Seven strictly correlated electrons in a row of three model atoms

On a continuous line, the density ρ is a sum of normalized peaks, with weights 3.1 for exp(−2|x|), 3 for exp(−2|x − 6|) and 0.9 for exp(−|x − 10|). Pairs at distance d repel with w = 1/d. V is the least mean repulsion of any plan, a joint distribution of the seven positions with density ρ.

Bounds on the repulsion are rounded outwards (lower ones down, upper ones up). Gaps come from the printed numbers.

Let N(x) be the mean number to the left of x. For falling, convex w, Seidl's plan is optimal (Colombo, De Pascale and Di Marino): draw t uniformly from (0, 1), and put the electrons where N(x) = t, t + 1, t + 2, t + 3, t + 4, t + 5 and t + 6. It keeps the count in every interval as steady as whole numbers allow. Here the electrons' territories meet at x = −0.22, 0.17, 1.37, 5.74, 6.15 and 7.23.

To bound its energy, cut t into K equal slices. Since w is convex, a pair's mean repulsion in a slice is at least w at its mean distance (Jensen), and at most the chord of w there, drawn across all distances that the positions' ranges allow (w at the least, if they are unbounded). For K = 5, with the chords from unrounded positions:
t | ranges of the positions | mean positions | repulsion ≥ | ≤
0 to 0.2 | −∞ to −1.02, −0.22 to −0.13, 0.17 to 0.27, 1.37 to 4.64, 5.74 to 5.84, 6.15 to 6.25, 7.23 to 8.58 | −1.524, −0.172, 0.220, 2.998, 5.793, 6.199, 7.801 | 10.52 | 12.76
0.2 to 0.4 | −1.02 to −0.68, −0.13 to −0.05, 0.27 to 0.40, 4.64 to 5.19, 5.84 to 5.93, 6.25 to 6.37, 8.58 to 9.60 | −0.831, −0.088, 0.332, 4.962, 5.885, 6.309, 9.164 | 11.53 | 12.19
0.4 to 0.6 | −0.68 to −0.47, −0.05 to 0.02, 0.40 to 0.57, 5.19 to 5.45, 5.93 to 6.00, 6.37 to 6.54, 9.60 to 10.12 | −0.569, −0.017, 0.477, 5.328, 5.962, 6.450, 9.874 | 11.91 | 12.45
0.6 to 0.8 | −0.47 to −0.33, 0.02 to 0.09, 0.57 to 0.82, 5.45 to 5.61, 6.00 to 6.07, 6.54 to 6.78, 10.12 to 10.81 | −0.399, 0.051, 0.682, 5.535, 6.032, 6.646, 10.425 | 11.78 | 12.33
0.8 to 1 | −0.33 to −0.22, 0.09 to 0.17, 0.82 to 1.37, 5.61 to 5.74, 6.07 to 6.15, 6.78 to 7.23, 10.81 to ∞ | −0.27, 0.13, 1.05, 5.68, 6.11, 6.97, 11.81 | 10.95 | 11.76

Averaging over the slices, with the last upper bound standing for V in gap/V:
K | V ≥ | V ≤ | gap/V | time
1 | 9.9 | no bound | – | 0.02 s
2 | 10.9 | 17.1 | 54% | 0.03 s
5 | 11.338 | 12.298 | 8.4% | 0.04 s
20 | 11.463 | 11.537 | 0.64% | 0.2 s
100 | 11.4722 | 11.4770 | 0.042% | 0.9 s
500 | 11.47275 | 11.47319 | 0.0038% | 5 s

The dual certificate is the Kantorovich potential u, whose slope at x is the leftward force from the other electrons when one is at x. With u(−∞) = 0, uncertified and from unrounded positions:
x | ρ | N(x) | the others | u′ | u
−2 | 0.057 | 0.028 | −0.2, 0.2, 1.5, 5.8, 6.2, 7.3 | 0.64 | 1.67
−1 | 0.42 | 0.210 | −0.1, 0.3, 4.7, 5.8, 6.3, 8.7 | 2.00 | 2.80
0 | 3.1 | 1.550 | −0.5, 0.5, 5.4, 6.0, 6.5, 10.0 | 0.10 | 7.06
1 | 0.42 | 2.890 | −0.3, 0.1, 5.7, 6.1, 6.9, 11.4 | −1.79 | 3.00
2 | 0.058 | 3.072 | −1.5, −0.2, 0.2, 5.8, 6.2, 7.6 | −0.44 | 2.07
3 | 0.016 | 3.100 | −1.4, −0.2, 0.2, 5.8, 6.2, 7.7 | −0.01 | 1.86
4 | 0.057 | 3.128 | −1.2, −0.2, 0.2, 5.8, 6.2, 8.0 | 0.41 | 2.04
5 | 0.41 | 3.306 | −0.8, −0.1, 0.3, 5.9, 6.3, 9.2 | 1.79 | 2.96
6 | 3.0 | 4.608 | −0.5, 0.0, 0.6, 5.5, 6.5, 10.1 | 0.003 | 6.85
7 | 0.43 | 5.919 | −0.3, 0.1, 1.1, 5.7, 6.1, 11.7 | −1.89 | 2.92
8 | 0.12 | 6.133 | −1.2, −0.2, 0.2, 4.1, 5.8, 6.2 | −0.63 | 1.85
9 | 0.17 | 6.262 | −0.9, −0.1, 0.3, 4.9, 5.9, 6.3 | −0.33 | 1.39
10 | 0.45 | 6.549 | −0.5, 0.0, 0.5, 5.4, 6.0, 6.5 | −0.22 | 1.12
11 | 0.17 | 6.834 | −0.3, 0.1, 0.9, 5.6, 6.1, 6.8 | −0.16 | 0.93
12 | 0.061 | 6.939 | −0.3, 0.1, 1.1, 5.7, 6.1, 7.0 | −0.12 | 0.80
13 | 0.022 | 6.978 | −0.2, 0.2, 1.3, 5.7, 6.1, 7.2 | −0.09 | 0.70

Moving the peaks, with their shapes fixed (K = 200):
centres | V ≥ | V ≤
0, 3, 5 | 14.5846 | 14.5866
0, 4.5, 7.5 | 12.4626 | 12.4644
0, 9, 15 | 10.5399 | 10.5419
0, 12, 20 | 10.0996 | 10.1018